A bound from hypervirial identities for a quadratic-plus-quartic potential in five dimensions

(a) A particle in five dimensions has H = −∇² + V with V = r⁴ − r²/4 (ħ²/2m = 1). E₀ is its lowest energy with angular momentum ℓ = 3. Bound E₀ from below using only the relations between the moments of an eigenstate.
(b) As in (a), with V = 2r⁴ − r²/4.
(c) As in (a), with V = 9r⁴ − r²/4.

Bounds are rounded outwards (lower ones down, upper ones up). Gaps and percentages come from the rounded numbers as printed.

(a) Writing ψ = r³Yf(r), with Y a spherical harmonic, makes f a radial function in 11 dimensions, with ∇²f = f″ + 10f′/r and weight r¹⁰.

In an eigenstate the commutator of H with rⁿ⁺¹ d/dr averages to zero. Eliminating f′² by the equation of motion leaves E⟨rⁿ⟩ = ⟨rⁿV + rⁿ⁺¹V′/(2n + 2)⟩ − (n(n − 9)(n + 9)/(4(n + 1)))⟨rⁿ⁻²⟩. A combination of these reads E⟨w⟩ = ⟨wU⟩, and if its weight w(r) is positive then E ≥ inf U.

Here
  n = 2: E⟨r²⟩ = ⟨5r⁶/3 − r⁴/3 + 77/6⟩
The weight w = r² gives wU = 5r⁶/3 − r⁴/3 + 77/6, and
  r²(U − 176/15) = 5r⁶/3 − r⁴/3 − 176r²/15 + 77/6 = (r² − 8/5)²(5r²/3 + 5) + 1/30 ≥ 0
so E₀ ≥ 176/15 > 11.733.

Upper bound. The mean energy of any trial state is at least E₀. Take f = φ = √r·e^(−5r²/4), so that f′/φ = 1/(2r) − 5r/2. Averaging over the normalized φ², ⟨rⁿ⁺²⟩/⟨rⁿ⟩ = (n + 12)/5, so ⟨1/r²⟩ = 1/2, ⟨r²⟩ = 12/5 and ⟨r⁴⟩ = 168/25. Then
  kinetic = ⟨25r²/4 − 5/2 + 1/(4r²)⟩ = 15 − 5/2 + 1/8 = 101/8
  potential = ⟨r⁴ − r²/4⟩ = 168/25 − 3/5 = 153/25
and E₀ ≤ 101/8 + 153/25 = 3749/200 = 18.745.

So 11.733 ≤ E₀ ≤ 18.745, a gap of 37% of the height above the bottom of the well (18.7). Numerically (uncertified) E₀ ≈ 18.7052. On the same scale the lower bound misses it by 37%, and the upper by 0.21%.

(b) Here
  n = 2: E⟨r²⟩ = ⟨10r⁶/3 − r⁴/3 + 77/6⟩
The weight w = r² gives wU = 10r⁶/3 − r⁴/3 + 77/6, and
  r²(U − 355/24) = 10r⁶/3 − r⁴/3 − 355r²/24 + 77/6 = (r² − 5/4)²(10r²/3 + 8) + 1/3 ≥ 0
so E₀ ≥ 355/24 > 14.79.

Upper bound. Take f = φ = r² e^(−2r²), so that f′/φ = 2/r − 4r. Averaging over the normalized φ², ⟨rⁿ⁺²⟩/⟨rⁿ⟩ = (n + 15)/8, so ⟨1/r²⟩ = 8/13, ⟨r²⟩ = 15/8 and ⟨r⁴⟩ = 255/64. Then
  kinetic = ⟨16r² − 16 + 4/r²⟩ = 30 − 16 + 32/13 = 214/13
  potential = ⟨2r⁴ − r²/4⟩ = 255/32 − 15/32 = 15/2
and E₀ ≤ 214/13 + 15/2 = 623/26 < 23.97.

So 14.79 ≤ E₀ ≤ 23.97, a gap of 38% of the height above the bottom of the well (23.9). Numerically (uncertified) E₀ ≈ 23.846. On the same scale the lower bound misses it by 38%, and the upper by 0.52%.

(c) Here
  n = 2: E⟨r²⟩ = ⟨15r⁶ − r⁴/3 + 77/6⟩
The weight w = r² gives wU = 15r⁶ − r⁴/3 + 77/6, and
  r²(U − 397/16) = 15r⁶ − r⁴/3 − 397r²/16 + 77/6 = (r² − 3/4)²(15r² + 133/6) + 35/96 ≥ 0
so E₀ ≥ 397/16 > 24.81.

Upper bound. Take f = φ = r e^(−3r²), so that f′/φ = 1/r − 6r. Averaging over the normalized φ², ⟨rⁿ⁺²⟩/⟨rⁿ⟩ = (n + 13)/12, so ⟨1/r²⟩ = 12/11, ⟨r²⟩ = 13/12 and ⟨r⁴⟩ = 65/48. Then
  kinetic = ⟨36r² − 12 + 1/r²⟩ = 39 − 12 + 12/11 = 309/11
  potential = ⟨9r⁴ − r²/4⟩ = 195/16 − 13/48 = 143/12
and E₀ ≤ 309/11 + 143/12 = 5281/132 < 40.01.

So 24.81 ≤ E₀ ≤ 40.01, a gap of 38% of the height above the bottom of the well (39.9). Numerically (uncertified) E₀ ≈ 39.863. On the same scale the lower bound misses it by 38%, and the upper by 0.37%.